The ground-state spin of Fe₁₁ as an 11-site fragment of the face-centred cubic lattice

All 11 sites are Fe³⁺ (s = 5/2). H = Σ J Sᵢ·Sⱼ over 15 bonds (model values, cm⁻¹):
J = 30 on 2–3, 2–6, 4–7, 6–8, 7–9
J = 20 on 1–4, 1–5, 2–4, 2–7, 4–5, 6–7, 6–9, 9–10, 9–11, 10–11
Without diagonalizing, which total spin from 1/2 to 55/2 has the least energy E(S)? M is the total Sᶻ.

Bounds are rounded outwards (lower ones down, upper ones up) unless marked “about”. Differences and the percentage come from the printed bounds.

Lieb–Mattis fails on the loop 1–4–5–1, with its 3 antiferromagnetic bonds. A best collinear state turns 3, 4, 6, 9 down and frustrates 1–5, 2–7, 6–9, 10–11, for an energy −2187.5 + 2×500 = −1187.5 and |M| = 15/2. Others tie with it at |M| = 5/2.

S(A) sums the spins on the sites A, and a ⊗ b → c gives the sizes of two spins and of their sum. In a coupled state Sᵢ acts as gᵢS(A) (projection theorem), with g = 1 at first. Joining A to B adds the energy K times the product S(A)·S(B), where K = Σ J gᵢgⱼ over the bonds between them:
  Align S(2,8) to 5: g = 1/2.
  Align S(3,6) to 5: g = 1/2.
  S₁ with S₅, 5/2 ⊗ 5/2 → 2: product (6 − 8.75 − 8.75)/2 = −5.75, K = 20, energy −115; g scales by 1/2 and 1/2.
  S(1,5) with S₇, 2 ⊗ 5/2 → 9/2: product (24.75 − 6 − 8.75)/2 = 5, K = 0, energy 0; g scales by (6 + 5)/24.75 = 4/9 and 5/9.
  S₁₀ with S₁₁, 5/2 ⊗ 5/2 → 2: product (6 − 8.75 − 8.75)/2 = −5.75, K = 20, energy −115; g scales by 1/2 and 1/2.
  S(1,5,7) with S₄, 9/2 ⊗ 5/2 → 2: product (6 − 24.75 − 8.75)/2 = −13.75, K = 2×20×(2/9) + 30×(5/9) = 230/9, energy −6325/18; g scales by (24.75 − 13.75)/6 = 11/6 and −5/6.
  S(1,4,5,7) with S(10,11), 2 ⊗ 2 → 4: product (20 − 6 − 6)/2 = 4, K = 0, energy 0; g scales by 1/2 and 1/2.
  S(2,8) with S(3,6), 5 ⊗ 5 → 0: product (0 − 30 − 30)/2 = −30, K = 3×30×(1/2)×(1/2) = 22.5, energy −675.
  S(1,4,5,7,10,11) with S₉, 4 ⊗ 5/2 → 3/2: product (3.75 − 20 − 8.75)/2 = −12.5, K = 30×(55/108) + 2×20×(1/4) = 455/18, energy −11375/36.
So min E ≤ −2×115 − 6325/18 − 675 − 11375/36 = −56605/36, with S = 3/2 carried by S(1,4,5,7,9,10,11). A matrix-product state certifies E(3/2) ≤ −1654.4. Any sector with a lower bound above that is out.

Split H − 60M into solvable pieces, whose minima add up to a lower bound. M′ is a piece's own M:
  30 S₂·S₃ − 60M′ is least at 5/2 ⊗ 5/2 → 1: 30×(−7.75) − 60×1 = −292.5; likewise S₆·S₈
  30 S₂·S₆ is least at 5/2 ⊗ 5/2 → 0: 30×(−8.75) = −262.5
  10 S₇·S(4,9) is least at 5/2 ⊗ 5 → 5/2: 10×(−15) = −150
  10 S(1,4,5)² − 60M′ is least at spin 5/2: 10×8.75 − 60×(5/2) = −62.5; likewise S(9,10,11)²
  10 S(2,4,7)² is least at spin 1/2: 10×0.75 = 7.5; likewise S(6,7,9)²
Bonds in several pieces get their full J: 20 + 10 = 30 on 4–7 (and bonds equivalent by symmetry). The pieces' fields total 60 on 1…6, 8, 9, 10, 11; 0 on 7. The field missing on single spins costs at most 60×(5/2) = 150. Subtract the squares' s(s+1) terms, 1050. The sum is −2×292.5 − 262.5 − 150 − 2×62.5 + 2×7.5 − 150 − 1050 = −2307.5, so at M = S, E(S) ≥ −2307.5 + 60S. That reaches −1654.4 at S ≈ 10.89, and excludes S ≥ 23/2.

A moment bound minimizes ⟨H⟩ requiring only ⟨O†O⟩ ≥ 0 for spin polynomials O of a given degree (at degree 3, scalars and vectors on connected sites), and that S² acts as S(S+1) in the moments used. Optimality adds two facts about a sector's lowest state: ⟨[H, Sᵢ·Sⱼ×Sₖ]⟩ = 0, and ⟨[O, [H, O]]⟩ ≥ 0 for O = Σ c Sᵢ·Sⱼ. Certified bounds on E(S) (costs are for S = 3/2), with a dash where one wasn't run:
S | multiplets | degree 1 (21 moments, <0.1 s) ≥ | degree 2 (442, 0.2 s) ≥ | + optimality (442, 0.4 s) ≥ | + degree 3 (1375, 2 s) ≥ | trial ≤
1/2 | 727,650 | −1931.8 | −1666.4 | −1663.7 | −1654.1 | −1647.9
3/2 | 1,394,855 | −1941.8 | −1671.4 | −1668.1 | −1657.5 | −1654.4
5/2 | 1,949,156 | −1945.0 | −1668.4 | −1665.0 | −1653.6 | −1643.4
7/2 | 2,352,680 | −1941.9 | −1658.4 | −1654.8 | −1643.3 | –
9/2 | 2,586,220 | −1932.7 | −1641.9 | – | – | –
11/2 | 2,650,165 | −1917.3 | −1619.2 | – | – | –
13/2 | 2,562,406 | −1895.8 | −1590.0 | – | – | –
15/2 | 2,353,890 | −1867.8 | −1554.2 | – | – | –
17/2 | 2,062,830 | −1833.4 | −1511.6 | – | – | –
19/2 | 1,728,705 | −1792.4 | −1462.1 | – | – | –
21/2 | 1,387,100 | −1744.7 | −1405.2 | – | – | –
The spins not listed are already excluded.

Degree 1 removes none; degree 2 removes S = 9/2 to 21/2; optimality removes none; degree 3 removes S = 1/2, 5/2 and 7/2. E(3/2) is enclosed to 3.1 cm⁻¹ (0.19% of 1654.4). So the ground state has S = 3/2, and not the collinear 5/2 or 15/2. The lowest level of another spin lies between −1654.1 + 1654.4 = 0.3 and −1647.9 + 1657.5 = 9.6 cm⁻¹ higher. In H − hM, no higher spin crosses before h = −1653.6 + 1654.4 = 0.8 cm⁻¹, about 0.86 T at g = 2 (0.9337 cm⁻¹ per tesla).

Uncertified mean ⟨Sᶻᵢ⟩ at M = S = 3/2 in the last relaxation (trial state in brackets): 0.61 (0.63) on {1,5,10,11}, −0.07 (−0.06) on {2,6}, 0.07 (0.04) on {3,8}, −1.23 (−1.25) on {4,9}, 1.50 (1.51) on {7}. Over all sites they add up to M, apart from rounding.